Extinction rate of a population with infection and death by crowding

Each site of an infinite chain is empty (0) or holds a particle (1). Strings of adjacent sites change as follows:
1 → 0 at rate 1
10 → 11 and 01 → 11 at rate 0.5 each
111 → 101 at rate 1.5
Bound the gap α above the empty state: the supremum of the rates at which the mean particle number decays exponentially from every finite start.

Bounds are rounded outwards (lower ones down, upper ones up). The percentage width comes from the printed bounds.

Let [w] count the occurrences of a pattern w, with * for any site, and let a prime denote the expected rate of change. Empty sites can be eliminated, as in [10] = [1] − [11]. Then
[1]′ = −[11] − 1.5[111]
[11]′ = [1] − 3[11] + [1*1] − 4[111]
[1*1]′ = [11] − 2[1*1] − [111] + [1**1] − 0.5[1*11] − 0.5[11*1] − 3[1111]
[111]′ = [11] + [1*1] − 6.5[111] + 0.5[1*11] + 0.5[11*1] − 4[1111]

Lower bounds. These equations need not close. It is enough to find a combination F, at least a multiple of the particle number, with F′ ≤ −γF in every finite configuration; then α ≥ γ.
- F = [1] has F′ = −[11] − 1.5[111]. On the configurations 1, 11, 101, 111, 1001, 1011, 1101, 1111, −F′/F is 0, 0.50, 0, 1.17, 0, 0.33, 0.33, 1.50. In general −F′ = [11] + 1.5[111] ≥ 0, which does not show decay.
- F = 50[1] − 19[11] = 31[1] + 19[01] has F′ = −19[1] + 7[11] − 19[1*1] + [111]. On the configurations 1, 11, 101, 111, 1001, 1011, 1101, 1111, −F′/F is 0.38, 0.38, 0.57, 0.54, 0.38, 0.53, 0.53, 0.64. In general −F′ − 0.38F = 0.22[11] + 19[101] + 18[111] ≥ 0, so α ≥ 0.38.
- F = 12[1] − 5[11] − 2[1*1] + [111] = 6[1] + 4[01] + 2[001] + [011] has F′ = −5[1] + 2[11] − 2.5[111] − 2[1**1] + 1.5[1*11] + 1.5[11*1] + 2[1111]. On the configurations 1, 11, 101, 111, 1001, 1011, 1101, 1111, −F′/F is 0.42, 0.42, 0.45, 0.54, 0.50, 0.47, 0.47, 0.52. In general −F′ − 0.41F = 0.04[1] + 0.04[01] + 0.09[011] + 0.82[101] + 3[0111] + 2[1001] + 0.5[1011] + 0.5[1101] ≥ 0, so α ≥ 0.41.

Upper bounds. Ending the process once its particles span more than 3 sites only speeds the decay. The shapes 1, 11, 101, 111 then have the generator G = [[−2,1,0,0], [2,−3,0,1], [2,0,−4,1], [0,2,2.5,−5.5]]. The vector f = (20, 26, 18, 20) has −Gf = (14, 18, 12, 13) ≤ 0.700f, so α ≤ 0.700. Widths 2, 4, 6, 9, 12 with f optimized give 1.00, 0.569, 0.483, 0.4554, 0.45136 (the last in 4 s).

An F with F′ ≥ −γF likewise gives α ≤ γ. Linear programs over the patterns up to each length, verified in integers, give:
length | α ≥ | α ≤ | seconds
1 | none | 2.50 | 0.2
2 | 0.381 | 0.808 | 0.2
3 | 0.423 | 0.590 | 0.2
4 | 0.4467 | 0.507 | 0.3
5 | 0.4499 | 0.476 | 0.3
6 | 0.45050 | 0.464 | 0.7
8 | 0.45064 | 0.4540 | 13

So 0.45064 ≤ α ≤ 0.45136, a width of 0.16% of the upper bound. Of the lengths tried, 2 is the first to prove exponential extinction.